Raising a lower bound with batches of operators: 8 electrons in 7 orbitals of the molecule [SiH2]=CNS with its C–N bond stretched to 1.95 Å

The molecule CH₅NSSi (SMILES [SiH2]=CNS), with its C–N bond stretched from 1.41 to 1.95 Å. Bond lengths in Å: Si–C 1.76; Si–H5 1.45. We keep 8 electrons in 7 atom-centred combinations of RHF/cc-pVDZ orbitals, and freeze the other 40. They are 1 = sp(Si→H5), 2 = s(H5), 3 = sp(C→N), 4 = sp(N→C), 5 = sp(N), 6 = p(Si), 7 = p(C).

Let a_p and b_p remove an up and a down electron from orbital p, and E_pq = a_p†a_q + b_p†b_q. Then H = Σ h_pq E_pq + ½ Σ (pq|rs) (E_pq E_rs − δ_qr E_ps) is defined by these rounded integrals, with h_pq = h_qp and (pq|rs) = (qp|rs) = (rs|pq). Any others are set to zero. That can drop small repulsion integrals, apart from their mean field, which we add to h. With that and the rounding, this H is only a model of the active space. Energies are in millihartree.
h11 = −1958, h22 = −1920, h33 = −2547, h44 = −2872, h55 = −2789, h66 = −1838, h77 = −2326, h12 = −305, h13 = 79, h14 = 8, h15 = 4, h16 = −2, h17 = −2, h23 = −21, h24 = 8, h25 = −3, h26 = −2, h27 = 1, h34 = −168, h35 = −46, h36 = −2, h37 = −10, h45 = −183, h47 = −6, h56 = 4, h57 = −34, h67 = −78
(11|11) = 487, (11|22) = 405, (11|33) = 233, (11|44) = 157, (11|55) = 142, (11|66) = 368, (11|77) = 247, (22|22) = 786, (22|33) = 178, (22|44) = 126, (22|55) = 116, (22|66) = 281, (22|77) = 189, (33|33) = 678, (33|44) = 381, (33|55) = 301, (33|66) = 241, (33|77) = 547, (44|44) = 782, (44|55) = 614, (44|66) = 167, (44|77) = 289, (55|55) = 736, (55|66) = 153, (55|77) = 242, (66|66) = 373, (66|77) = 260, (77|77) = 585
(12|12) = 15, (16|16) = 46, (26|26) = 3, (34|34) = 11, (35|35) = 3, (37|37) = 41, (45|45) = 56, (67|67) = 6
(11|12) = 25, (11|35) = −3, (11|45) = 6, (11|67) = −6, (22|12) = 18, (22|13) = 4, (22|45) = 4, (22|67) = −6, (33|12) = −10, (33|13) = 9, (33|14) = −5, (33|23) = −9, (33|34) = −3, (33|35) = −10, (33|45) = 27, (33|67) = −14, (44|12) = −7, (44|14) = −3, (44|24) = −4, (44|34) = −8, (44|35) = 3, (44|45) = 40, (44|56) = 3, (55|12) = −6, (55|24) = −3, (55|34) = −17, (55|35) = 12, (55|37) = 7, (55|45) = 23, (55|47) = 4, (55|57) = −3, (66|35) = −3, (66|45) = 7, (77|12) = −8, (77|13) = 5, (77|14) = −5, (77|23) = −6, (77|34) = −11, (77|35) = −9, (77|45) = 18, (77|57) = −6, (77|67) = −9
(16|17) = −5, (34|45) = 3, (35|37) = 3, (35|45) = −3, (36|37) = −4, (37|45) = 6

E₀ is the lowest energy of this finite-basis H for 8 electrons with total spin 0. ⟨H⟩ is linear in the moments γ_pq = ⟨E_pq⟩ and Γ(pq|rs) = ⟨E_pq E_rs⟩ − δ_qr γ_ps, the spin-free one- and two-electron reduced density matrices (RDMs). As H is real, we can take the state to be real, with γ_pq = γ_qp and Γ(pq|rs) = Γ(rs|pq) = Γ(qp|sr). Minimizing ⟨H⟩ over all values of the moments that meet a chosen set of necessary conditions is a semidefinite program, and gives a lower bound (the variational 2-RDM method, or bootstrap).

Our operators are the excitations E_pq, the triplet excitations M_pq = √6 b_p†a_q, the singlet pairs S_pq = b_q a_p + b_p a_q, the triplet pairs T_pq = √6 a_q a_p, the hole pairs S† and T†, and c_p = √2 a_p and c†. The square roots only clear fractions. Averaging a state over all directions of its spin leaves γ and Γ unchanged, so we always do so, for trial states too. Then γ and Γ determine the averages of our operators' products.

The N-representability conditions that we impose are:
- Sum rules, two for the number of electrons and one for the total spin: Σ γ_pp = 8, Σ_r Γ(pq|rr) = 7γ_pq and Σ_r Γ(pr|rq) = −2γ_pq.
- Box bounds: 0 ≤ γ_pp ≤ 2, 0 ≤ Γ(pp|qq) ≤ 4, and any other γ is within ±1 and Γ within ±2.
- ⟨A†A⟩ ≥ 0 for each single operator A above.
- The square O†O has ⟨O†O⟩ ≥ 0 for every real combination O of the operators in a chosen basis, so that their moment matrix ⟨A†B⟩ is positive semidefinite. It has a block for each type of operator, and the constant 1 counts as type E. Complete blocks give the P (S, T), Q (S†, T†) and G (E, M) conditions.

This H is small enough to diagonalize, so we do that first. To make a trial state, we take the main kets of the exact lowest state, and optimize and round their amplitudes. This trial state, which we don't normalize, gives an upper bound. In its kets, pq creates the singlet pair a_p†b_q† + a_q†b_p†, and pp creates a_p†b_p†.
ψ = 50|12 34 55 67⟩ + 46|22 34 55 67⟩ + 40|12 44 55 67⟩ + 36|11 34 55 67⟩ + 35|22 44 55 67⟩ + 32|12 34 55 77⟩ + 32|12 44 55 77⟩ + 30|22 34 55 77⟩ + 29|11 44 55 67⟩ + 29|22 44 55 77⟩ + 26|12 33 55 67⟩ + 25|12 34 55 66⟩ + 25|22 33 55 67⟩ + 24|11 34 55 77⟩ + 24|11 44 55 77⟩ + 23|22 34 55 66⟩ + 19|11 33 55 67⟩ + 18|11 34 55 66⟩ + 16|12 33 55 66⟩ + 16|12 33 55 77⟩ + 16|12 44 55 66⟩ + 16|22 33 55 66⟩ + 15|22 33 55 77⟩ + 15|22 44 55 66⟩ + 12|11 33 55 66⟩ + 12|11 33 55 77⟩ + 12|11 44 55 66⟩ − 8|12 44 56 77⟩ + 7|11 24 55 67⟩ + 7|11 24 55 77⟩ − 7|22 44 56 77⟩ − 6|11 44 56 77⟩ − 6|14 22 55 67⟩ − 6|14 22 55 77⟩ − 5|12 34 56 77⟩ − 5|22 34 56 77⟩ + 4|11 23 55 67⟩ + 4|12 37 46 55⟩ + 4|12 44 57 66⟩ − 4|13 22 55 67⟩ + 4|22 37 46 55⟩ + 4|22 44 57 66⟩ − 4|23 44 55 67⟩ + 4|24 33 55 67⟩ + 3|11 23 55 77⟩ − 3|11 34 56 77⟩ + 3|11 37 46 55⟩ + 3|11 44 57 66⟩ + 3|12 34 57 66⟩ − 3|13 22 55 77⟩ + 3|22 34 57 66⟩ + 3|24 33 55 66⟩ + 2|11 24 55 66⟩ + 2|11 34 57 66⟩ + 2|11 46 55 77⟩ − 2|12 33 56 77⟩ + 2|12 46 55 77⟩ − 2|13 22 55 66⟩ − 2|13 44 55 67⟩ − 2|14 22 55 66⟩ + 2|14 33 55 67⟩ + 2|16 27 34 55⟩ + 2|16 27 44 55⟩ − 2|22 33 44 67⟩ − 2|22 33 56 77⟩ − 2|22 35 44 67⟩ + 2|22 46 55 77⟩ − 2|23 44 55 66⟩ − 2|23 44 55 77⟩ + 2|24 33 55 77⟩ − |12 33 44 67⟩ + |12 33 57 66⟩ − |12 35 44 66⟩ − |12 35 44 67⟩ + |12 36 55 77⟩ − |12 47 55 66⟩
Its energy is U ≈ −12156.820, and its correlation energy, counted from the determinant of its most occupied natural orbitals, is 73. The orbitals hold 0.91, 1.10, 0.86, 1.13, 1.98, 0.92 and 1.10 electrons. By the gap we mean U minus the lower bound, and by a gain or loss a rise or fall of the lower bound. We also solve with complete blocks beforehand, and use that bound and E₀ to judge our progress and decide when to stop.

We start from 99 operators, and add 4 by a quick search that, after each solve, takes the candidate with the highest estimated gain per operator. That gives this basis:
Complete blocks: c, c†
Block E: all but E15, E16, E17, E25, E26, E27, E35, E36, E45, E46, E47, E51, E52, E56, E57, E61, E62, E63, E64, E65, E71, E72, E74 and E75
Block M: M11, M12, M13, M14, M21, M22, M23, M24, M31, M32, M33, M34, M41, M42, M43, M44, M55, M66, M67, M76, M77
Block S: S11, S12, S13, S14, S22, S23, S24, S33, S34, S44, S55, S66, S67, S77
Block S†: S11†, S12†, S13†, S14†, S22†, S23†, S24†, S33†, S34†, S44†, S55†, S66†, S67†, S77†
Block T: T12, T13, T14, T23, T24, T34, T67
Block T†: T12†, T13†, T14†, T23†, T24†, T34†, T67†
The bound is then −12250.4.

For a large molecule, one solve for each operator is too slow, so here we add batches of up to 7. A candidate is an operator or small group that would give its block a negative eigenvalue at the minimizer, and its square is that of the lowest eigenvector. In each round we shortlist up to 80 candidates, by cheap estimates that use ψ. Choices are made before rounding, and ties or very near ties are broken arbitrarily. Gains, losses and computed bounds follow from the rounded gaps, so a very small gain or loss shows as zero. Moments, matrix entries, weights and other diagnostics are each rounded from unrounded values, so they can disagree in the last digits, or show as zero when small. Numbers are computed in floating point unless they are called proved. Proved bounds are rounded outwards, and the windows between them come from the printed numbers, as do percentages. By the minimizer we mean the optimal moments, taken near their analytic centre if they aren't unique.

If a square averages to −v at the minimizer, forcing it up to zero should raise the bound by about kv²/2, where k is its stiffness. A new operator often gains more than that, since it allows other squares too. One extra solve gives the stiffness of every square: 1/k = gᵀ(∇²Φ)⁻¹g, where g is the gradient of that average with respect to the independent moments, and Φ = −μ Σ log det is the interior-point solver's barrier, summed over the blocks and scalar inequalities, at the central path's point with μ = gap/200.

Candidates can overlap, if they push the minimizer the same way. With C_ij = g_iᵀ(∇²Φ)⁻¹g_j, the overlap of two is C_ij/√(C_ii C_jj), and a batch's joint estimate is the maximum of w·v − wᵀCw/2 over weights w ≥ 0. We fill batches in several ways: by violation per operator, by estimate per operator, by whatever adds most to the joint estimate per operator, and by estimate within each of the two most promising blocks, if that gives a full batch that is new. To offset the factors √6, we divide the violations in blocks M, T and T† by 3 before comparing them. We then solve again for each batch and keep the best. The gains of single candidates and pairs are shown only for comparison, and the pairs are mostly those with the lowest and highest overlaps.

The dual solution is a certificate: it writes ⟨H⟩ as the bound plus nonnegative terms, such as weighted squares. A term's slack is its value in ψ, so the slacks add up to the gap and show where the bound, or ψ, falls short. In a tight certificate, an operator's square can therefore have a large weight only if the operator nearly annihilates ψ. A certificate's split into squares isn't unique, so squares that we quote in different places can come from different splits.

Round 1. The gap is 93.6.
Slack in each block or other part of the certificate, leaving out any that rounds to zero: box bounds 61, E 14, M 4, S 2, S† 3, T† 1, c 5, c† 4.
Terms with most slack, taking at most one from each block: 12(2 − Γ(57|77)) has 23; 8.0(2 + Γ(47|55)) has 16.
The candidates in any of the batches:
add | lowest eigenvector of the enlarged matrix | eigenvalue −v | eigenvector's square in ψ | k | kv²/2 | gain
E56 | 0.7 E56 + 0.6 E44 + 0.2 E76 − 0.1 E77 + … | −1.9 | 0.06 | 1.9 | 3.4 | 9.9
E57 | 0.7 E57 − 0.4 E55 − 0.4 E77 + 0.2 E44 + … | −2.9 | 0.08 | 4.2 | 18 | 29.5
E65 | 0.7 E44 + 0.6 E65 − 0.2 E43 + 0.2 E67 + … | −1.4 | 0.46 | 2.0 | 2.0 | 6.7
E75 | 0.7 E75 − 0.5 E77 − 0.4 E55 + 0.2 E44 + … | −2.5 | 0.45 | 4.2 | 13 | 26.6
M35 | 0.7 M43 + 0.4 M33 + 0.3 M35 − 0.2 M22 + … | −0.40 | 0.37 | 2.3 | 0.2 | 2.1
M47 | 0.7 M55 − 0.6 M47 − 0.3 M44 − 0.1 M34 + … | −1.5 | 0.57 | 0.056 | 0.1 | 0.0
M53 | 0.7 M53 + 0.4 M34 + 0.4 M44 + 0.2 M33 + … | −1.1 | 0.05 | 0.80 | 0.5 | 5.9
M56 | 0.7 M56 − 0.5 M76 − 0.4 M44 + 0.3 M55 + … | −2.6 | 0.11 | 0.056 | 0.2 | 0.0
M57 | 0.7 M57 + 0.4 M55 + 0.4 M77 − 0.2 M22 + … | −8.9 | 0.28 | 1.2 | 48 | 32.4
M65 | 0.7 M67 − 0.5 M65 + 0.4 M44 − 0.3 M66 + … | −2.1 | 0.84 | 0.067 | 0.1 | 0.0
M75 | 0.7 M75 + 0.5 M55 + 0.3 M77 − 0.2 M22 + … | −7.7 | 1.4 | 1.2 | 36 | 23.2
S56 | 0.7 S67 + 0.6 S56 − 0.3 S66 − 0.3 S77 + … | −0.86 | 0.42 | 0.14 | 0.1 | 0.0
S57 | 0.7 S57 − 0.6 S77 − 0.4 S55 + 0.08 S67 + … | −4.3 | 0.95 | 4.0 | 37 | 27.9
S27† | 0.7 S24† − 0.6 S27† + 0.2 S77† + 0.2 S22† + … | −0.21 | 0.14 | 0.16 | <0.1 | 0.0
S35† | 0.7 S35† + 0.5 S44† − 0.5 S33† + 0.2 S55† + … | −0.27 | 0.019 | 9.0 | 0.3 | 2.3
S36† | 0.6 S66† + 0.5 S33† − 0.4 S77† + 0.4 S36† + … | −0.15 | 0.11 | 0.30 | <0.1 | 0.0
S45† | 0.7 S45† − 0.6 S33† + 0.3 S44† − 0.2 S34† + … | −0.63 | 0.026 | 6.8 | 1.3 | 4.5
S47† | 0.6 S47† − 0.6 S44† − 0.5 S77† − 0.1 S34† + … | −0.74 | 0.20 | 0.13 | <0.1 | 0.0
S56† | 0.8 S56† + 0.5 S67† − 0.3 S55† + 0.2 S77† + … | −1.5 | 0.18 | 0.13 | 0.1 | 0.0
S57† | 0.7 S57† − 0.5 S55† − 0.5 S77† − 0.09 S67† + … | −4.8 | 0.05 | 4.7 | 54 | 29.7
Some pairs of them:
one | other | overlap | gain from both
M35 | M53 | 0.82 | 6.6
M47 | M65 | 0.00 | 0.0
M65 | S56 | 0.72 | 0.0
M75 | S56† | −0.53 | 28.4
The batches:
filled by | candidates | sum of estimates | joint estimate | gain
most violated | S57†; S57; M57; E57; M75; E75; E56 | 209.4 | 150 | 51.2
highest estimates | S57†; M57; M75; S57; E57; E75; E56 | 209.4 | 150 | 51.2
best joint estimate | S57†; S57; M57; S56; E65; M75; E56 | 180.5 | 161 | 48.5
block M only | M57; M75; M53; M56; M35; M65; M47 | 85.1 | 83 | 43.0
block S† only | S57†; S45†; S35†; S56†; S47†; S36†; S27† | 55.7 | 58 | 35.5
We keep E56, E57, E75, M57, M75, S57 and S57†. The new certificate has E75 in the square of E77 + 0.63 E66 − 0.15 E75 − 0.13 E76 − 2.19 + …, with weight 125, and its cross terms with E75 supply 4.9 of the coefficient 8 of γ56 in ⟨H⟩.

Round 2. The gap is 42.4.
Terms with most slack: 8.0(2 + Γ(47|55)) has 16; the square of c5† + 0.48 c4† + 0.47 c3† + 0.1 c7† + … with weight 106 has 4.0.
The off-diagonal moments that lower the minimizer's energy most, relative to ψ, are Γ(47|55) = −2 (−0.03 in ψ; coefficient 8 in ⟨H⟩, counting every term with this moment), γ35 = 0.12 (−0.01 in ψ; coefficient −92 in ⟨H⟩) and Γ(44|45) = −0.09 (0.01 in ψ; coefficient 80 in ⟨H⟩).
The candidates in any of the batches:
add | eigenvector | −v | in ψ | k | kv²/2 | gain
E45 | 0.4 E43 − 0.4 E44 + 0.4 E33 − 0.3 E45 + … | −0.11 | 0.11 | 160 | 1.0 | 2.7
E47 | 0.7 E47 + 0.6 E55 + 0.2 E37 − 0.2 E22 + … | −1.6 | 0.16 | 2.3 | 2.9 | 13.1
E74 | 0.7 E74 + 0.7 E55 − 0.2 E22 − 0.2 E11 + … | −1.5 | 0.22 | 2.1 | 2.4 | 11.1
M45 | 0.7 M75 − 0.7 M45 + 0.2 M34 − 0.2 M66 + … | −1.6 | 2.1 | 0.38 | 0.5 | 8.5
M54 | 0.7 M57 − 0.7 M54 + 0.08 M43 − 0.04 M66 + … | −3.2 | 0.03 | 1.7 | 8.7 | 12.5
S45 | 0.7 S45 + 0.6 S57 − 0.3 S33 − 0.2 S77 + … | −0.90 | 0.91 | 0.40 | 0.2 | 7.1
S17† | 0.7 S14† − 0.4 S17† − 0.3 S77† + 0.3 S24† + … | −0.10 | 0.10 | 0.12 | <0.1 | 0.0
S25† | 0.7 S25† − 0.4 S57† + 0.4 S23† − 0.3 S14† + … | −0.13 | 0.031 | 0.093 | <0.1 | 0.0
S27† | 0.6 S24† − 0.5 S27† + 0.3 S77† + 0.3 S22† + … | −0.16 | 0.12 | 0.071 | <0.1 | 0.0
S35† | 0.7 S35† + 0.6 S44† − 0.4 S33† − 0.1 S77† + … | −0.24 | 0.020 | 3.2 | 0.1 | 1.4
S37† | 0.6 S37† − 0.5 S34† − 0.3 S33† − 0.3 S55† + … | −0.26 | 0.18 | 0.11 | <0.1 | 0.1
S45† | 0.7 S45† + 0.7 S57† − 0.1 S33† + 0.09 S44† + … | −1.7 | 0.01 | 6.8 | 10 | 14.7
S47† | 0.6 S47† − 0.5 S44† − 0.5 S77† − 0.2 S34† + … | −0.49 | 0.19 | 0.068 | <0.1 | 0.0
T27† | 0.8 T24† − 0.4 T27† + 0.3 T14† + 0.2 T12† + … | −0.22 | 0.24 | 0.13 | <0.1 | 0.0
T35† | 0.8 T34† − 0.5 T35† + 0.1 T13† + 0.08 T23† + … | −0.079 | 0.025 | 3.1 | <0.1 | 0.1
T37† | 0.8 T34† − 0.4 T67† − 0.3 T37† − 0.1 T23† + … | −0.22 | 0.16 | 0.34 | <0.1 | 0.0
T45†, T57† | 0.7 T45† − 0.7 T57† − 0.09 T34† + … | −1.7 | <0.01 | 12 | 17 | 15.9
T46† | 0.8 T67† + 0.4 T46† − 0.4 T34† − 0.1 T14† + … | −0.34 | 0.22 | 0.14 | <0.1 | 0.0
T56† | T67† − 0.3 T56† | −0.0057 | 0.0059 | 680 | <0.1 | 0.0
Some pairs of them:
one | other | overlap | gain from both
E47 | E74 | 0.69 | 17.6
S17† | S47† | −0.33 | 0.0
S17† | T56† | 0.00 | 0.0
S37† | T37† | 0.53 | 0.4
The batches:
filled by | candidates | sum of estimates | joint estimate | gain
most violated | S45†; E47; E74; M54; S45; M45; S47† | 24.7 | 15 | 22.7
highest estimates | S45†; M54; T45†, T57†; E47; E74; E45 | 42.0 | 24 | 25.4
best joint estimate | S45†; T45†, T57†; E45; M54; E47; S45 | 39.8 | 24 | 23.7
block T† only | T45†, T57†; T56†; T35†; T37†; T46†; T27† | 17 | 17 | 16.4
block S† only | S45†; S35†; S47†; S37†; S27†; S25†; S17† | 10.1 | 10 | 16.1
We keep E45, E47, E74, M54, S45†, T45† and T57†.

Round 3. The gap is 17.02.
Slack by part: E 9.1, M 3.8, S 0.9, S† 2.0, T† 0.5, c 0.2, c† 0.5.
Off the diagonal, the energy is lowered most by γ45 = 0.043 (0.015 in ψ; coefficient −366 in ⟨H⟩), γ13 = −0.14 (−0.11 in ψ; coefficient 158 in ⟨H⟩), Γ(37|73) = −0.62 (−0.51 in ψ; coefficient 41 in ⟨H⟩) and Γ(16|61) = −0.50 (−0.44 in ψ; coefficient 46 in ⟨H⟩).
The candidates in any of the batches:
add | eigenvector | −v | in ψ | k | kv²/2 | gain
E16, E26 | 0.6 E16 + 0.5 E26 − 0.3 E11 − 0.2 E13 + … | −0.23 | 0.035 | 0.060 | <0.01 | 0.22
E35 | 0.5 E57 − 0.4 E55 − 0.3 E35 + 0.3 E33 + … | −0.026 | 0.020 | 7.8 | <0.01 | 0.59
E36 | 0.5 E36 − 0.4 E33 − 0.4 E37 + 0.3 E12 + … | −0.20 | 0.075 | 0.089 | <0.01 | 0.21
E63 | 0.5 E63 − 0.4 E66 + 0.3 E73 + 0.3 E12 + … | −0.18 | 0.072 | 0.080 | <0.01 | 0.00
E64 | 0.6 E64 + 0.5 E73 + 0.3 E53 − 0.2 E37 + … | −0.11 | 0.055 | 0.12 | <0.01 | 0.23
E65 | 0.5 E53 − 0.3 E32 + 0.3 E31 − 0.2 E65 + … | −0.018 | 0.022 | 0.65 | <0.01 | 0.13
M45 | 0.5 M67 + 0.4 M43 − 0.3 M21 − 0.07 M45 + … | −0.012 | 0.031 | 320 | 0.02 | 0.16
M56 | 0.7 M56 − 0.4 M12 − 0.4 M43 − 0.3 M21 + … | −0.29 | 0.013 | 0.011 | <0.01 | 0.03
M61, M62 | 0.5 M61 − 0.5 M62 + 0.4 M31 − 0.3 M32 + … | −0.37 | 0.032 | 0.010 | <0.01 | 0.00
M63 | 0.5 M54 − 0.4 M33 − 0.4 M63 − 0.3 M13 + … | −0.18 | 0.12 | 0.022 | <0.01 | 0.00
M65 | 0.4 M21 + 0.4 M12 − 0.3 M65 + 0.3 M34 + … | −0.11 | 0.074 | 0.037 | <0.01 | 0.00
M73 | 0.5 M76 − 0.5 M54 + 0.4 M23 − 0.3 M73 + … | −0.12 | 0.079 | 0.077 | <0.01 | 0.39
S36, S37 | 0.5 S37 − 0.5 S36 + 0.4 S33 + 0.4 S66 + … | −0.24 | 0.041 | 0.027 | <0.01 | 0.01
S45 | 0.6 S33 − 0.5 S34 + 0.4 S77 − 0.07 S45 + … | −0.0048 | 0.028 | 1400 | 0.02 | 0.04
T16, T26 | 0.5 T26 − 0.5 T16 + 0.4 T12 − 0.4 T23 + … | −0.39 | 0.031 | 0.028 | <0.01 | 0.00
Some pairs of them:
one | other | overlap | gain from both
E35 | E65 | −0.99 | 0.77
E36 | M63 | 0.50 | 0.48
M56 | M65 | 0.86 | 0.11
M56 | T16, T26 | 0.00 | 0.03
The batches:
filled by | candidates | sum of estimates | joint estimate | gain
most violated | E36; E63; S36, S37; E16, E26; E64 | 0.00 | 0.01 | 2.12
highest estimates | M45; S45; E35; E36; E63; T16, T26 | 0.04 | 0.04 | 1.57
best joint estimate | M45; S45; E35; E65; E36; E16, E26 | 0.04 | 0.18 | 1.61
block M only | M45; M73; M56; M63; M61, M62; M65 | 0.02 | 0.03 | 0.64
We keep E16, E26, E36, E63, E64, S36 and S37. The operator E36 − 0.9 E37 takes an electron from the antibonding combination of p(Si) and p(C), φ6 − 0.9φ7 (where φ_p is orbital p), which holds only 0.14 electrons. So its square averages to only 0.15 in ψ, against 0.57 for E36 alone. The new certificate has E36 in the square of E37 + 0.57 E47 − 0.4 E36 + 1.48 + …, with weight 17.

Round 4. The gap is 14.90.
Terms with most slack: the square of E77 + 0.9 E33 + 0.45 E11 − 2.74 + … with weight 201 has 1.9; the square of M12 − 0.96 M11 − 0.72 M21 + 0.49 M22 + … with weight 49 has 1.1.
The candidates in any of the batches:
add | eigenvector | −v | in ψ | k | kv²/2 | gain
E17 | 0.5 E17 + 0.4 E26 − 0.4 E16 + 0.3 E77 + … | −0.28 | 0.25 | 0.12 | <0.01 | 0.09
E27 | 0.6 E27 + 0.4 E16 − 0.3 E26 + 0.2 E11 + … | −0.33 | 0.20 | 0.12 | 0.01 | 0.13
E35 | 0.5 E45 + 0.4 E35 + 0.4 E56 − 0.3 E26 + … | −0.090 | 0.14 | 0.32 | <0.01 | 0.52
E46 | 0.6 E46 + 0.5 E54 − 0.3 E31 − 0.2 E41 + … | −0.12 | 0.021 | 15 | 0.11 | 0.66
E61 | 0.6 E61 − 0.4 E77 − 0.3 E67 + 0.3 E66 + … | −0.42 | 0.19 | 0.80 | 0.07 | 0.36
E61, E62 | 0.5 E61 − 0.5 E62 − 0.3 E77 − 0.3 E67 + … | −0.91 | 0.044 | 0.31 | 0.13 | 0.69
E62 | 0.5 E62 − 0.4 E66 + 0.4 E77 + 0.3 E67 + … | −0.44 | 0.20 | 0.67 | 0.06 | 0.15
E72 | 0.5 E33 − 0.5 E72 − 0.4 E66 + 0.3 E43 + … | −0.13 | 0.11 | 0.25 | <0.01 | 0.18
M36 | 0.4 M31 + 0.4 M42 − 0.4 M41 − 0.3 M36 + … | −0.10 | 0.13 | 2.0 | 0.01 | 0.05
M45 | 0.6 M43 − 0.4 M21 + 0.4 M67 − 0.06 M45 + … | −0.0082 | 0.019 | 300 | 0.01 | 0.10
M46 | 0.4 M54 − 0.4 M21 − 0.4 M66 − 0.2 M46 + … | −0.067 | 0.093 | 12 | 0.03 | 0.04
M61, M62 | 0.5 M62 + 0.5 M76 − 0.5 M61 + 0.3 M66 + … | −1.8 | 0.05 | 0.026 | 0.04 | 0.31
M63 | 0.5 M54 − 0.4 M23 − 0.3 M63 + 0.3 M21 + … | −0.079 | 0.089 | 14 | 0.04 | 0.11
M64 | 0.4 M54 − 0.4 M23 − 0.3 M21 − 0.2 M64 + … | −0.060 | 0.068 | 27 | 0.05 | 0.08
S16 | 0.6 S16 − 0.5 S67 + 0.5 S66 + 0.2 S77 + … | −0.45 | 0.17 | 0.059 | 0.01 | 0.01
S17 | 0.6 S66 + 0.5 S17 − 0.5 S67 + 0.2 S77 + … | −0.39 | 0.16 | 0.10 | 0.01 | 0.00
S26 | 0.6 S66 − 0.6 S26 − 0.4 S67 + 0.3 S11 + … | −0.54 | 0.19 | 0.11 | 0.02 | 0.01
S27 | 0.7 S66 − 0.6 S27 − 0.4 S67 + 0.05 S22 + … | −0.56 | 0.21 | 0.12 | 0.02 | 0.00
S46 | 0.6 S46 + 0.4 S23 − 0.3 S12 − 0.3 S14 + … | −0.18 | 0.038 | 2.4 | 0.04 | 0.04
S27† | 0.6 S66† − 0.6 S27† + 0.3 S22† + 0.2 S67† + … | −0.35 | 0.25 | 0.054 | <0.01 | 0.02
S37† | 0.5 S37† − 0.5 S23† − 0.4 S12† − 0.3 S22† + … | −0.17 | 0.11 | 3.3 | 0.05 | 0.25
T57 | 0.7 T67 − 0.4 T14 + 0.4 T24 + 0.1 T57 + … | −0.042 | 0.023 | 45 | 0.04 | 0.03
T46† | 0.8 T45† + 0.4 T24† − 0.3 T12† − 0.1 T46† + … | −0.014 | 0.023 | 140 | 0.01 | 0.10
Some pairs of them:
one | other | overlap | gain from both
E61 | E62 | 0.95 | 0.69
E72 | M46 | 0.01 | 0.22
M36 | S27 | −0.20 | 0.06
M36 | S46 | 0.74 | 0.08
The batches:
filled by | candidates | sum of estimates | joint estimate | gain
most violated | S27; S26; E61, E62; S16; S17; S27† | 0.19 | 0.13 | 0.95
highest estimates | E46; E61; E62; S37†; M64; M63; S46 | 0.42 | 0.27 | 1.59
best joint estimate | E46; E61; M63; T57; S37†; T46†; M45 | 0.33 | 0.33 | 1.49
block E only | E46; E61; E62; E27; E17; E72; E35 | 0.25 | 0.18 | 2.34
block M only | M64; M63; M46; M61, M62; M45; M36 | 0.18 | 0.13 | 0.74
We keep E17, E27, E35, E46, E61, E62 and E72. The operator E35 + 1.2 E45 puts an electron into the bonding combination of sp(C→N) and sp(N→C), φ3 + 1.2φ4, which already holds 1.92 electrons. So its square averages to only 0.20 in ψ, against 1.1 for E35 alone.

Round 5. The gap is 12.56.
Slack by part: E 8.0, M 2.2, S 0.6, S† 1.2, T† 0.6.
Off the diagonal, the energy is lowered most by γ45 = 0.035 (0.015 in ψ; coefficient −366 in ⟨H⟩), γ13 = −0.14 (−0.11 in ψ; coefficient 158 in ⟨H⟩), γ57 = 0.15 (0.11 in ψ; coefficient −68 in ⟨H⟩) and Γ(16|61) = −0.48 (−0.44 in ψ; coefficient 46 in ⟨H⟩).
The candidates in any of the batches:
add | eigenvector | −v | in ψ | k | kv²/2 | gain
E51 | 0.7 E51 + 0.3 E62 − 0.3 E61 − 0.2 E57 + … | −0.076 | 0.0090 | 0.062 | <0.01 | 0.07
E52 | 0.7 E52 + 0.4 E56 + 0.3 E61 + 0.2 E72 + … | −0.088 | 0.012 | 0.082 | <0.01 | 0.05
E65 | 0.3 E73 − 0.3 E62 − 0.3 E75 − 0.3 E65 + … | −0.025 | 0.031 | 29 | 0.01 | 0.23
E71 | 0.6 E71 − 0.5 E72 − 0.2 E66 + 0.2 E73 + … | −0.065 | 0.035 | 14 | 0.03 | 0.32
M37 | 0.5 M43 + 0.3 M77 + 0.3 M67 + 0.08 M37 + … | −0.012 | 0.029 | 220 | 0.02 | 0.07
M45 | 0.6 M43 − 0.3 M21 + 0.3 M22 − 0.06 M45 + … | −0.0089 | 0.015 | 450 | 0.02 | 0.13
M47 | 0.4 M76 − 0.4 M31 − 0.3 M33 − 0.1 M47 + … | −0.011 | 0.027 | 180 | 0.01 | 0.04
M56 | 0.7 M56 − 0.5 M12 − 0.5 M21 − 0.09 M22 + … | −0.21 | 0.005 | 0.0081 | <0.01 | 0.02
M63 | 0.4 M43 + 0.4 M76 + 0.4 M67 + 0.2 M63 + … | −0.017 | 0.037 | 100 | 0.01 | 0.03
M64 | 0.5 M77 − 0.4 M43 − 0.3 M33 − 0.1 M64 + … | −0.0081 | 0.029 | 240 | 0.01 | 0.03
M73 | 0.6 M54 + 0.4 M77 + 0.3 M34 + 0.2 M73 + … | −0.023 | 0.022 | 240 | 0.06 | 0.16
M74 | 0.7 M54 − 0.5 M76 + 0.2 M31 + 0.2 M74 + … | −0.021 | 0.023 | 150 | 0.03 | 0.14
S16, S26 | 0.6 S16 + 0.6 S77 − 0.4 S26 − 0.3 S67 + … | −0.14 | 0.016 | 0.57 | 0.01 | 0.04
S47 | 0.5 S37 + 0.4 S33 − 0.4 S47 − 0.3 S22 + … | −0.043 | 0.019 | 69 | 0.06 | 0.12
S25† | 0.7 S25† − 0.5 S55† + 0.3 S57† − 0.3 S22† + … | −0.067 | 0.0086 | 0.026 | <0.01 | 0.01
S37† | 0.5 S57† + 0.4 S33† + 0.4 S77† − 0.1 S37† + … | −0.0078 | 0.013 | 840 | 0.03 | 0.06
T15† | 0.7 T57† − 0.5 T15† − 0.4 T45† + 0.2 T12† + … | −0.023 | 0.013 | 0.38 | <0.01 | 0.02
T25† | 0.8 T57† + 0.5 T25† − 0.3 T45† − 0.2 T12† + … | −0.015 | 0.0061 | 0.49 | <0.01 | 0.01
T35† | 0.6 T45† + 0.5 T35† + 0.4 T34† − 0.4 T67† + … | −0.019 | 0.0054 | 1.0 | <0.01 | 0.36
T36† | 0.6 T45† + 0.5 T34† − 0.5 T67† + 0.1 T36† + … | −0.017 | 0.016 | 580 | 0.08 | 0.19
T37† | 0.6 T45† + 0.5 T34† − 0.5 T57† − 0.09 T37† + … | −0.011 | 0.010 | 1800 | 0.11 | 0.24
T46† | 0.7 T45† − 0.5 T67† + 0.5 T34† − 0.1 T46† + … | −0.013 | 0.012 | 660 | 0.06 | 0.15
T47† | 0.6 T45† + 0.5 T34† − 0.4 T67† + 0.2 T47† + … | −0.020 | 0.012 | 590 | 0.12 | 0.39
Some pairs of them:
one | other | overlap | gain from both
E65 | T15† | −0.23 | 0.24
M37 | M47 | 0.71 | 0.17
M37 | T46† | 0.13 | 0.19
T36† | T46† | 0.77 | 0.20
The batches:
filled by | candidates | sum of estimates | joint estimate | gain
most violated | E52; E51; S16, S26; M56; S25†; E71 | 0.04 | 0.03 | 0.81
highest estimates | T47†; T37†; T36†; S47; M73; T46†; M74 | 0.52 | 0.21 | 0.83
best joint estimate | T47†; M73; E71; S37†; E65; T37†; S47 | 0.42 | 0.24 | 1.29
block T† only | T47†; T37†; T36†; T46†; T35†; T15†; T25† | 0.37 | 0.13 | 1.02
block M only | M73; M74; M45; M37; M63; M47; M64 | 0.16 | 0.09 | 0.53
We keep E65, E71, M73, S47, S37†, T37† and T47†. The operator E65 + 1.1 E75 puts an electron into the bonding combination of p(Si) and p(C), φ6 + 1.1φ7, which already holds 1.88 electrons. So its square averages to only 0.26 in ψ, against 1.1 for E65 alone.

Round 6. The gap is 11.27.
The candidates in any of the batches:
add | eigenvector | −v | in ψ | k | kv²/2 | gain
E15, E25 | 0.5 E16 + 0.5 E26 + 0.5 E25 + 0.5 E15 + … | −0.072 | 0.014 | 0.058 | <0.01 | 0.06
E51 | 0.7 E51 + 0.4 E62 − 0.3 E61 + 0.2 E37 + … | −0.059 | 0.015 | 0.051 | <0.01 | 0.12
E52 | 0.7 E52 + 0.4 E61 − 0.2 E37 − 0.2 E62 + … | −0.062 | 0.017 | 0.049 | <0.01 | 0.08
M36 | 0.6 M57 − 0.3 M21 + 0.3 M34 + 0.05 M36 + … | −0.0036 | 0.018 | 600 | <0.01 | 0.01
M45 | 0.5 M43 + 0.4 M33 − 0.3 M55 − 0.06 M45 + … | −0.0082 | 0.015 | 810 | 0.03 | 0.10
M56 | 0.7 M56 − 0.5 M12 − 0.5 M21 − 0.2 M22 + … | −0.20 | 0.006 | 0.0080 | <0.01 | 0.12
M61 | 0.4 M12 + 0.4 M76 + 0.4 M22 + 0.04 M61 + … | −0.0024 | 0.013 | 1200 | <0.01 | 0.01
M62 | 0.5 M76 + 0.4 M43 + 0.4 M22 + 0.06 M62 + … | −0.0056 | 0.015 | 440 | 0.01 | 0.03
M63 | 0.5 M43 − 0.4 M44 − 0.4 M34 + 0.1 M63 + … | −0.0058 | 0.012 | 500 | 0.01 | 0.03
M64 | 0.6 M43 + 0.4 M33 − 0.3 M21 − 0.07 M64 + … | −0.0025 | 0.0080 | 1600 | 0.01 | 0.02
M65 | 0.6 M21 + 0.5 M12 + 0.3 M67 − 0.3 M65 + … | −0.069 | 0.047 | 0.035 | <0.01 | 0.03
M74 | 0.6 M54 − 0.4 M76 − 0.4 M57 + 0.1 M74 + … | −0.0046 | 0.014 | 850 | 0.01 | 0.03
S45 | 0.6 S33 − 0.5 S34 + 0.4 S77 − 0.05 S45 + … | −0.0022 | 0.0085 | 4600 | 0.01 | 0.02
S46 | 0.5 S37 − 0.4 S36 + 0.3 S46 + 0.3 S33 + … | −0.0092 | 0.012 | 220 | 0.01 | 0.02
S16† | 0.6 S34† + 0.5 S44† + 0.4 S33† − 0.09 S16† + … | −0.0044 | 0.0074 | 7.4 | <0.01 | 0.02
S17† | 0.5 S45† + 0.5 S34† + 0.4 S44† + 0.09 S17† + … | −0.0046 | 0.0055 | 13 | <0.01 | 0.04
S25† | 0.7 S25† + 0.3 S23† + 0.3 S34† + 0.3 S57† + … | −0.024 | 0.011 | 0.067 | <0.01 | 0.02
S26† | 0.5 S44† + 0.5 S34† − 0.3 S11† + 0.09 S26† + … | −0.0040 | 0.0062 | 10 | <0.01 | 0.02
S27† | 0.5 S34† + 0.5 S45† + 0.5 S33† − 0.1 S27† + … | −0.0043 | 0.0082 | 32 | <0.01 | 0.02
S36† | 0.5 S55† + 0.4 S44† − 0.4 S57† + 0.2 S36† + … | −0.0076 | 0.013 | 460 | 0.01 | 0.03
S46† | 0.7 S45† − 0.3 S55† − 0.3 S46† + 0.2 S37† + … | −0.0078 | 0.012 | 470 | 0.01 | 0.12
S47† | 0.7 S45† + 0.4 S44† + 0.3 S34† + 0.2 S47† + … | −0.0058 | 0.0046 | 1700 | 0.03 | 0.11
Some pairs of them:
one | other | overlap | gain from both
E15, E25 | M56 | 0.97 | 0.25
E51 | E52 | −0.12 | 0.41
E52 | S25† | 0.12 | 0.09
M56 | M65 | 0.92 | 0.17
The batches:
filled by | candidates | sum of estimates | joint estimate | gain
most violated | M56; E52; E51; E15, E25; S25†; M65 | 0.00 | <0.01 | 0.78
highest estimates | S47†; M45; S46†; S36†; S45; S46; M74 | 0.11 | 0.08 | 0.40
best joint estimate | S47†; M45; S46†; S45; M62; S36†; M36 | 0.10 | 0.08 | 0.39
block M only | M45; M74; M63; M62; M64; M36; M61 | 0.07 | 0.05 | 0.26
block S† only | S47†; S46†; S36†; S27†; S17†; S26†; S16† | 0.05 | 0.04 | 0.34
We keep E15, E25, E51, E52, M56, M65 and S25†. The operator E15 + 1.1 E25 puts an electron into the bonding combination of sp(Si→H5) and s(H5), φ1 + 1.1φ2, which already holds 1.98 electrons. So its square averages to only 0.047 in ψ, against 1.1 for E15 alone.

With 42 operators added, the bound is −12167.31 and the gap is 10.49. We stop here, because little is left to gain in this way.

To judge what completing one block would gain, we can add up kv²/2 over the negative eigenvectors that it would have at the last minimizer:
block | lowest eigenvalue | Σ kv²/2 | gain
M | −0.065 | 0.31 | 0.64
S | −0.036 | 0.08 | 0.21
S† | −0.030 | 0.20 | 0.56
T | −0.012 | 0.03 | 0.06
T† | −0.018 | 0.11 | 0.42
Completing every block, which gives all of P, Q and G, would leave a gap of 9.20. Adding the T1 and T2 conditions as well, ⟨O†O + OO†⟩ ≥ 0 for every cubic O, would leave 3.82.

The sum-of-squares certificate for the conditions that we chose, rounded to rational numbers and verified in exact arithmetic, proves E₀ ≥ −12167.31. These are some of its main squares:
weight | operator | slack
324 | E22 + 0.85 E11 + 0.48 E66 − 2.38 + … | 0.7
183 | E77 + 0.76 E33 + 0.33 E43 − 1.76 + … | 1.2
63 | S22† + 0.52 S12† − 0.23 S11† − 0.1 S14† + … | 0.3
63 | M11 + 0.74 M21 − 0.72 M12 − 0.21 M22 + … | 0.5
22 | M12 + 0.77 M22 + 0.18 M77 + 0.18 M67 + … | 0.2
21 | M43 − 0.88 M44 − 0.59 M34 + 0.54 M57 + … | 0.3
The sum E11 + E22 counts the electrons in sp(Si→H5) and s(H5) together, and that number fluctuates much less than its parts: its variance is 0.014 in ψ, against 0.40 for E22 alone.

With the trial state, we have proved −12167.31 ≤ E₀ ≤ −12156.82, a window of 10.49, or 14% of ψ's correlation energy. Our earlier diagonalization gave E₀ ≈ −12160.48, so the lower bound is off by 6.83 and the upper by 3.66.